An electron and a repulsive charge in a disc with a magnetic field: hypervirial bounds

In effective atomic units, H = ½(−i∇ + A)² + 1/r acts in the 2D continuum region r < 1.5, with ψ = 0 at r = 1.5. The vector potential A_φ = r describes a uniform field B = 2. States go as e^(imφ). Use moments of the density to locate E, the second level with m = 1, and its force on the wall at r = R = 1.5, meaning −∂E/∂R at fixed potential. Levels are counted within that sector.

Bounds, including intermediate ones, are rounded outwards (lower ones down, upper ones up). Gaps come from the printed numbers.

Here ½(m/r + A_φ)² = 0.5/r² + 1 + ½r². With r = 1.5x and e = 4.5E, u = √r × (radial function) obeys −u″ + Qu = eu, where Q = (3/4)/x² + 3/x + 9/2 + (81/16)x². Let ∫u² dx = 1 and w = u′(1)². For g(0) = 0, the commutator with g∂ + ∂g gives ⟨Dg⟩ = g(1)w, where Dg = ½g‴ + 2(e − Q)g′ − Q′g. So
  g = x: w = 2e − 3⟨1/x⟩ − 9 − (81/4)⟨x²⟩
  g = x²: w = 4e⟨x⟩ − (3/2)⟨1/x⟩ − 9 − 18⟨x⟩ − (243/8)⟨x³⟩
  g = x³: w = 6e⟨x²⟩ − 15⟨x⟩ − 27⟨x²⟩ − (81/2)⟨x⁴⟩
  g = x⁴: w = 8e⟨x³⟩ + (15/2)⟨x⟩ − 21⟨x²⟩ − 36⟨x³⟩ − (405/8)⟨x⁵⟩
  g = x⁵: w = 10e⟨x⁴⟩ + 24⟨x²⟩ − 27⟨x³⟩ − 45⟨x⁴⟩ − (243/4)⟨x⁶⟩
  g = x⁶: w = 12e⟨x⁵⟩ + (105/2)⟨x³⟩ − 33⟨x⁴⟩ − 54⟨x⁵⟩ − (567/8)⟨x⁷⟩
  g = x⁷: w = 14e⟨x⁶⟩ + 96⟨x⁴⟩ − 39⟨x⁵⟩ − 63⟨x⁶⟩ − 81⟨x⁸⟩
  g = x⁸: w = 16e⟨x⁷⟩ + (315/2)⟨x⁵⟩ − 45⟨x⁶⟩ − 72⟨x⁷⟩ − (729/8)⟨x⁹⟩
If Dg > 0 inside and g(1) ≤ 0, the two sides have opposite signs, so no level has that e. Dg is linear in e, so checking two energies excludes all between. The windows below are placed knowing the levels, from local-energy bounds.

g = x − 4x² − 36x³ + 22x⁴ + 451x⁵ − 1068x⁶ + 891x⁷ − 257x⁸ has g(1) = 0 and
  x·Dg = e(2x − 16x² − 216x³ + 176x⁴ + 4510x⁵ − 12816x⁶ + 12474x⁷ − 4112x⁸) + 3 + 27x + 777x² + (45255/4)x³ − (137835/2)x⁴ + 101943x⁵ − (74673/4)x⁶ − (287865/4)x⁷ + (188397/2)x⁸ − 72171x⁹ + (187353/8)x¹⁰.
At e = 36 that is 3 + 99x + 201x² + (14151/4)x³ − (125163/2)x⁴ + 264303x⁵ − (1920177/4)x⁶ + (1508391/4)x⁷ − (107667/2)x⁸ − 72171x⁹ + (187353/8)x¹⁰, which stays above 2.9 on 0 < x < 1, coming closest near x = 0.
At e = 43 that is 3 + 113x + 89x² + (8103/4)x³ − (122699/2)x⁴ + 295873x⁵ − (2279025/4)x⁶ + (1857663/4)x⁷ − (165235/2)x⁸ − 72171x⁹ + (187353/8)x¹⁰, which stays above 0.57 on 0 < x < 1, coming closest near x = 0.32.
This excludes 36 ≤ e ≤ 43.

g = x − 7x² + 74x³ − 513x⁴ + 1520x⁵ − 2126x⁶ + 1408x⁷ − 357x⁸ has g(1) = 0 and
  x·Dg = e(2x − 28x² + 444x³ − 4104x⁴ + 15200x⁵ − 25512x⁶ + 19712x⁷ − 5712x⁸) + 15/2 + 54x − (9663/2)x² + (180939/4)x³ − (1071795/8)x⁴ + 133929x⁵ + (237081/8)x⁶ − 164979x⁷ + (705537/4)x⁸ − 114048x⁹ + (260253/8)x¹⁰.
At e = 47 that is 15/2 + 148x − (12295/2)x² + (264411/4)x³ − (2614899/8)x⁴ + 848329x⁵ − (9355431/8)x⁶ + 761485x⁷ − (368319/4)x⁸ − 114048x⁹ + (260253/8)x¹⁰, which stays above 1 on 0 < x < 1, coming closest near x = 0.13.
At e = 49 that is 15/2 + 152x − (12407/2)x² + (267963/4)x³ − (2680563/8)x⁴ + 878729x⁵ − (9763623/8)x⁶ + 800909x⁷ − (414015/4)x⁸ − 114048x⁹ + (260253/8)x¹⁰, which stays above 0.47 on 0 < x < 1, coming closest near x = 0.35.
This excludes 47 ≤ e ≤ 49.

Local-energy bounds show that the second level is the only one between e = 49 and 91, with the next Δ ≈ 55.4 higher. For each degree of g, linear programs extend chains of excluded windows inwards from those two values until the steps become small, each aimed part of the way to the known level and checked exactly. On what is left, any g with g(1) = 1 puts w between the extremes of Dg.
degree | new windows | e ≥ | e ≤ | gap/Δ | w ≥ | w ≤ | seconds
4 | 0 | 49 | 91 | 0.76 | – | – | 0.04
6 | 0 | 49 | 91 | 0.76 | – | – | 0.06
8 | 1 | 49 | 91 | 0.76 | – | – | 0.1
10 | 3 | 59 | 91 | 0.58 | – | – | 0.2
12 | 18 | 62.4 | 64.2 | 0.032 | 101.4 | 104.8 | 0.7
14 | 12 | 63.08 | 63.29 | 0.0038 | 102.71 | 103.13 | 0.6
16 | 16 | 63.157 | 63.174 | 3.1e-4 | 102.866 | 102.906 | 0.9
The best of these give 14.0348 ≤ E ≤ 14.0387, and the force w/(2R³) = w/6.75 lies between 15.2394 and 15.2454.

The eigenfunction has e ≈ 63.2, ⟨1/x⟩ ≈ 2.546, ⟨x⟩ ≈ 0.5244 and ⟨x²⟩ ≈ 0.3359 (uncertified), so the first relation reads w ≈ 126.4 − 7.6 − 9.0 − 6.8 ≈ 103.